Partition function of an Ising spin glass on a bipyramid over an 11-gon

Spins σ = ±1 on sites a to m have H = −ΣJσσ′ over 33 bonds.
J = 1: ab, ac, ad, ae, af, ah, ai, aj, al, bc, bm, cd, cm, de, dm, ef, em, fg, fm, gh, gm, hi, hm, ij, jm, kl, lm
J = −1: ag, ak, bl, im, jk, km
Bound ln Z at kT = 2.

Bounds are rounded outwards (lower ones down, upper ones up), and the gaps between them come from the printed numbers.

As a trial state, keep only the tree ac, aj, ak, bc, cm, dm, em, fm, gm, hm, ij, lm. Correlations multiply along it, with t = tanh(1/2) = 0.4621, so the other bonds' J⟨σσ⟩ are: ab via c, t²; ad via cm, t³; ae via cm, t³; af via cm, t³; ag via cm, −t³; ah via cm, t³; ai via j, t²; al via cm, t³; bl via cm, −t³; bm via c, t²; cd via m, t²; de via m, t²; ef via m, t²; fg via m, t²; gh via m, t²; hi via mcaj, t⁵; im via jac, −t⁴; jk via a, t²; jm via ac, t³; kl via acm, −t⁴; km via ac, t³. Gibbs–Bogoliubov adds (9t² + 5t³ − 2t⁴ + t⁵)/T to 13 ln 2 + 12 ln cosh(1/2), so ln Z ≥ 11.624. Retuning the tree's correlations gives 14.361, with cm moving most, to 0.999.

If a random tree contains each bond with probability ρ, then H is the mean of tree models with couplings J/ρ, and convexity bounds ln Z from above. With the three trees
ab, ad, af, ak, bl, bm, cm, em, gh, gm, ij, im
ai, al, bc, cd, dm, ef, em, fg, hm, jm, km, lm
ab, ac, ae, ag, ah, aj, de, fm, hi, im, jk, kl
equally likely, ln Z ≤ 13 ln 2 + 2 ln cosh(3/4) + 10 ln cosh(3/2) ≤ 18.082. Over all 10,759,331 spanning trees, ρ is the effective resistance: about 0.33 on ab, ac, ad, ae, af, ag, ah, ai, aj, ak, al, bm, cm, dm, em, fm, gm, hm, im, jm, km, lm; 418/989 on bc, bl, cd, de, ef, fg, gh, hi, ij, jk, kl. The unrounded values give 17.970.

Any n sites can hold Σρ ≤ n − 1, and within that limit the best ρ evens out |J|/ρ. The densest part is the whole graph, with Σ|J| = 33 for twelve tree bonds. So ln Z ≤ 13 ln 2 + 12 ln cosh(11/8) ≤ 17.937, whatever the signs.

Splitting Z by the relative signs of some spins merges them into one, which feels the sum of their fields. Each line bounds one branch's ln Z with its own best ρ, after any constant ΣJσσ′/T among the merged spins.
a = m: field 2b + 2c + 2d + 2e + 2f + 2h + 2j − 2k + 2l; 12 ln 2 + 8 ln cosh(23/16) + 3 ln cosh(1) ≤ 16.013
a = −m: field −2g + 2i; 12 ln 2 + 3 ln cosh(1) + 8 ln cosh(9/16) ≤ 10.824
a = m = l: field b + 2c + 2d + 2e + 2f + 2h + 2j − k; 1 + 11 ln 2 + 4 ln cosh(11/8) + 6 ln cosh(1) ≤ 14.2026
a = m = −l: field 3b + 2c + 2d + 2e + 2f + 2h + 2j − 3k; −1 + 11 ln 2 + 7 ln cosh(3/2) + 3 ln cosh(1) ≤ 13.9141
a = −m = l: field −b − 2g + 2i + k; 11 ln 2 + 3 ln cosh(1) + 2 ln cosh(3/4) + 5 ln cosh(3/5) ≤ 10.2932
a = −m = −l: field b − 2g + 2i − k; 11 ln 2 + 3 ln cosh(1) + 2 ln cosh(3/4) + 5 ln cosh(3/5) ≤ 10.2932
The table sums Z over these branches and those of further splits, giving each its own retuned tree for the lower bound. The spins are picked greedily for the upper bound, in an untimed search. Gaps are relative to ln Z − 13 ln 2, which by enumeration is 5.508.
spins merged | ln Z ≥ | ln Z ≤ | gap | time
am | 14.397 | 16.019 | 29% | 0.1 s
aml | 14.446 | 14.785 | 6.2% | 0.2 s
amli | 14.469 | 14.706 | 4.3% | 0.3 s
amlid | 14.472 | 14.643 | 3.1% | 0.6 s
amlidg | 14.497 | 14.590 | 1.7% | 0.9 s
amlidgj | 14.508 | 14.564 | 1.0% | 2 s
amlidgje | 14.512 | 14.541 | 0.53% | 3 s

Of 22 rings of 3 bonds, abl, afg, agh, akl, blm, him, ijm and klm are frustrated; of 77 rings of 4 bonds, 26 are frustrated. Enumeration gives the levels −25 (×4), −21 (×12), −17 (×68), −13 (×152), … and ln Z = 14.519. Bethe's choice ρ = 1 gives 12.975, which the bounds already show to be too low. At other temperatures, without branching, ln Z is bounded as follows.
T | tree ≥ | exact | reweighted ≤
8 | 9.12 | 9.29 | 9.71
4 | 9.77 | 10.24 | 11.65
1 | 26.42 | 26.45 | 33.75
1/2 | 51.38 | 51.39 | 66.70